Quenched free energy of a disordered directed polymer on three lanes

A directed path runs along three lanes, and at each step stays, with weight x, or moves to an adjacent lane. It then gains the weight u, v or w of the lane it is in. Steps are independently of type A with (v, w) = (1, 4) or B with (v, w) = (4, 1), equally likely, and x = 3 and u = 1 throughout. Bound γ = lim ⟨ln Z⟩/N = −βf per step.

Bounds are rounded outwards (lower ones down, upper ones up), as are the least and greatest ratios below. Gaps come from the printed numbers.

The state is the lane. From the old state (row) to the new (column), the transfer matrices are A = [3 1 0; 1 3 4; 0 1 12] and B = [3 4 0; 1 12 1; 0 4 3].

By Jensen, averaging Z itself bounds γ from above: (1/2)A + (1/2)B = [6 5 0; 2 15 5; 0 5 15]/2 has the characteristic polynomial 4λ³ − 72λ² + 370λ − 525 and top eigenvalue 10.1801, so γ ≤ 2.3205. Multiplying each type's matrix by some c > 0 only adds ⟨ln c⟩ to γ, but can improve this annealed bound (Morita). Annealing shifts the types' frequencies to 0.480 and 0.520, and c = (14, 13) counters that. It gives [81 66 0; 27 198 69; 0 66 207]/2, with eigenvalue 137.2930, and subtracting (1/2) ln 14 + (1/2) ln 13 leaves γ ≤ 2.3202. Such weights on runs of 2, 3 and 4 steps give 2.3066, 2.30495 and 2.304696. From below, ln Z is convex in the entries' logarithms, so each entry may be replaced by its geometric mean: [3 2 0; 1 6 2; 0 2 6] has eigenvalue 8.2015, and γ ≥ 2.1043.

End the product of matrices with the column e = (1, 3, 1), which doesn't change γ. A step M after the k steps W multiplies Z by a weighted mean of the ratios of WMe's components to We's, whatever came earlier. So the mean logarithms of the least and greatest ratio bound γ.
k = 0: Ae = (6, 14, 15): 14/3 to 15; Be = (15, 38, 15): 38/3 to 15. So (1/2) ln(14/3) + (1/2) ln(38/3) ≤ γ ≤ ln 15, or 2.039 ≤ γ ≤ 2.709.
k = 1: AAe = (32, 108, 194): 16/3 to 194/15; ABe = (83, 189, 218): 27/2 to 218/15; BAe = (74, 189, 101): 74/15 to 101/15; BBe = (197, 486, 197): 243/19 to 197/15. So (1/4) ln(16/3) + (1/4) ln(27/2) + (1/4) ln(74/15) + (1/4) ln(243/19) ≤ γ ≤ (1/4) ln(194/15) + (1/4) ln(218/15) + (1/4) ln(101/15) + (1/4) ln(197/15), or 2.105 ≤ γ ≤ 2.430.
k = 2: AAAe = (204, 1132, 2436): 51/8 to 1218/97; AABe = (438, 1522, 2805): 219/16 to 14.459; ABAe = (411, 1045, 1401): 411/83 to 6.427; ABBe = (1077, 2443, 2850): 349/27 to 13.074; BAAe = (528, 1522, 1014): 264/37 to 10.040; BABe = (1005, 2569, 1410): 1005/74 to 13.961; BBAe = (978, 2443, 1059): 978/197 to 5.376; BBBe = (2535, 6226, 2535): 12.810 to 12.869. The unrounded ratios give 2.169 ≤ γ ≤ 2.352.
k = 3: AAAAe = (1744, 13344, 30364): 436/51 to 12.465; AAABe = (2836, 16224, 35182): 709/51 to 14.443; AABAe = (2278, 9150, 17857): 5.200 to 6.367; AABBe = (5674, 19806, 36643): 12.954 to 13.064; ABAAe = (3106, 9150, 13690): 7.557 to 9.772; ABABe = (5584, 14352, 19489): 13.586 to 13.911; ABBAe = (5377, 12543, 15151): 4.992 to 5.317; ABBBe = (13831, 31353, 36646): 12.833 to 12.859; BAAAe = (5140, 16224, 11836): 9.734 to 11.673; BAABe = (7402, 21507, 14503): 14.018 to 14.303; BABAe = (5413, 14352, 8383): 5.386 to 5.946; BABBe = (13003, 33243, 18322): 12.938 to 12.995; BBAAe = (7672, 19806, 9130): 7.844 to 8.622; BBABe = (13291, 33243, 14506): 13.589 to 13.698; BBBAe = (12706, 31353, 12949): 5.012 to 5.109; BBBBe = (32509, 79782, 32509): 12.814 to 12.825. The unrounded ratios give 2.235 ≤ γ ≤ 2.324.

Gaps are relative to the plain annealed bound's excess over the last row's midpoint, 0.0159.
k | sequences | γ ≥ | γ ≤ | gap | time
3 | 16 | 2.235 | 2.324 | 560% | <0.01 s
4 | 32 | 2.273 | 2.313 | 252% | <0.01 s
5 | 64 | 2.291 | 2.308 | 107% | <0.01 s
6 | 128 | 2.2990 | 2.3059 | 43% | <0.01 s
7 | 256 | 2.3023 | 2.3052 | 18% | <0.01 s
8 | 512 | 2.3036 | 2.3049 | 8.2% | <0.01 s
10 | 2,048 | 2.30447 | 2.30469 | 1.4% | 0.01 s
12 | 8,192 | 2.304616 | 2.304652 | 0.23% | 0.05 s
14 | 32,768 | 2.3046400 | 2.3046460 | 0.038% | 0.2 s
16 | 131,072 | 2.3046440 | 2.3046452 | 0.0075% | 0.6 s
18 | 524,288 | 2.30464479 | 2.30464497 | 0.0011% | 2 s

The periodic chain AB = [10 24 1; 6 56 15; 1 60 37] grows at 2.1879 per step, below γ. Long pure stretches, with eigenvalues 12.4290 and (15 + √113)/2, give 2.5353, above γ.